Ground state of 13 particles with the Yukawa repulsion exp(−3r)/r in a hard-walled disc

13 identical classical particles are confined to the disc ρ ≤ 1 in 2 dimensions. Each of the 78 pairs adds v = exp(−3r)/r, with r the straight-line distance. Enclose the lowest energy E₀ over all configurations.

Bounds, including the cost of any other n, are rounded outwards (lower ones down, upper ones up). Gaps come from the printed bounds.

The tangent in r² at r = 1.47 gives v ≥ 0.030636 − 0.010351r² (rounded outwards). All points lie in a ball of squared radius 1, so Σ_pairs r² ≤ 169, and E₀ ≥ 0.64. A regular 13-gon at ρ = 1 has the distances 0.479, 0.929, 1.326, 1.646, 1.87, 1.985. Unrounded, they give v = 0.497, 0.0662, 0.0141, 0.00436, 0.00196, 0.00130, so E₀ ≤ 7.61.

The best of 600 numerical descents (one mirror line), with its particles grouped by ρ, and with distances and energies from the unrounded positions:
particles | ρ | azimuths φ (°) | nearest r | Σv within
3 | 0.381 | 54 174 295 | 0.62 to 0.65 | 0.6293
10 | 1 | 0 36 73 108 144 181 217 252 288 325 | 0.6 to 0.62 | 2.8604
Pairs between rows add 2.3058. The total, verified and rounded up, gives E₀ ≤ 5.7955.

Let K(x, x′) = Σ_m K_m(ρ, ρ′) cos m(φ − φ′). If each K_m is a positive semidefinite form in a few functions of ρ, then Σ_ij K, with i = j included, is a sum of squares. Subtracting it and sharing the one-body terms among the pairs gives E₀ ≥ 78 min [v − 2K(x, x′) + W(x) + W(x′)] with W = −K(x, x)/12. With functions adapted to the trial configuration above, a semidefinite program picks K at sampled positions, and the minimum is then bounded rigorously on small cells that cover all positions. Its dual, the relaxed optimum, is a pair distribution that no configuration need have. The table gives its (uncertified) particle count and mean ρ in zones cut midway between the rows above. Gaps are relative to 13a|v′(a)| = 9.61, with a = 0.612 the median nearest distance.
functions for m = 0, 1, … | relaxed optimum | lower bound | gap | seconds
3 1 1 1 | 1.01 at 0.06, 11.99 at 1 | 3.18 | 27% | 4.2
4 2 2 1 1 | 1.01 at 0.01, 11.99 at 1 | 4.20 | 17% | 4.3
5 3 3 2 2 1 1 1 1 | 2.52 at 0.35, 10.48 at 1 | 5.7517 | 0.46% | 5.8
6 5 4 4 3 3 3 2 2 1 1 1 1 | 2.63 at 0.36, 10.37 at 1 | 5.7718 | 0.25% | 5.6
8 7 6 6 5 5 4 4 4 3 3 2 2 2 1 1 1 1 | 2.66 at 0.36, 10.34 at 1 | 5.7764 | 0.20% | 6.9

A harmonic costs nothing on a thin ring where its own sum vanishes. On the trial's largest row, the unrounded angles give Σ_ij cos m(φ − φ′) = 9×10⁻⁵, 1×10⁻⁹, 0.03, 0.0009, 1×10⁻⁷, 0.002, 0.14, 2×10⁻⁵, 0.01, 99.39, 0.01, 3×10⁻⁵, 0.5, 0.01 for m = 1 to 14. Of the best kernel's gap of 0.0191 (with shares from unrounded values), 37% is the trial's Σ_ij K, led by m = 0 (17%), m = 3 (11%) and m = 7 (7%). Passing from sampled positions to whole cells loses 11%, and the rest is pairs above the minimum.

The number n of particles with ρ < 0.6875 is 3 in the trial and 2.66 in the best kernel's relaxed optimum. Once n is fixed, pairs with two, one or no particles there can have separate minima. For n = 3 a new kernel gives 3 × 0.0803264 + 30 × 0.0796401 + 45 × 0.0701968 ≥ 5.7890. One more kernel is made for n = 0 to 2 together and one for n = 4 to 13 together (21 s in all), and each n takes the best bound from any kernel, the earlier ones included:
n | E, at least
0 | 6.1576
1 | 6.1115
2 | 5.8320
3 | 5.7890
4 | 6.1814
5 | 6.6267
6 to 13 | 7.0295
Every ground state thus has n = 3, and any other n costs at least 0.036 more. In all, 5.7890 ≤ E₀ ≤ 5.7955, a gap of 0.068% against the tangent's 54%.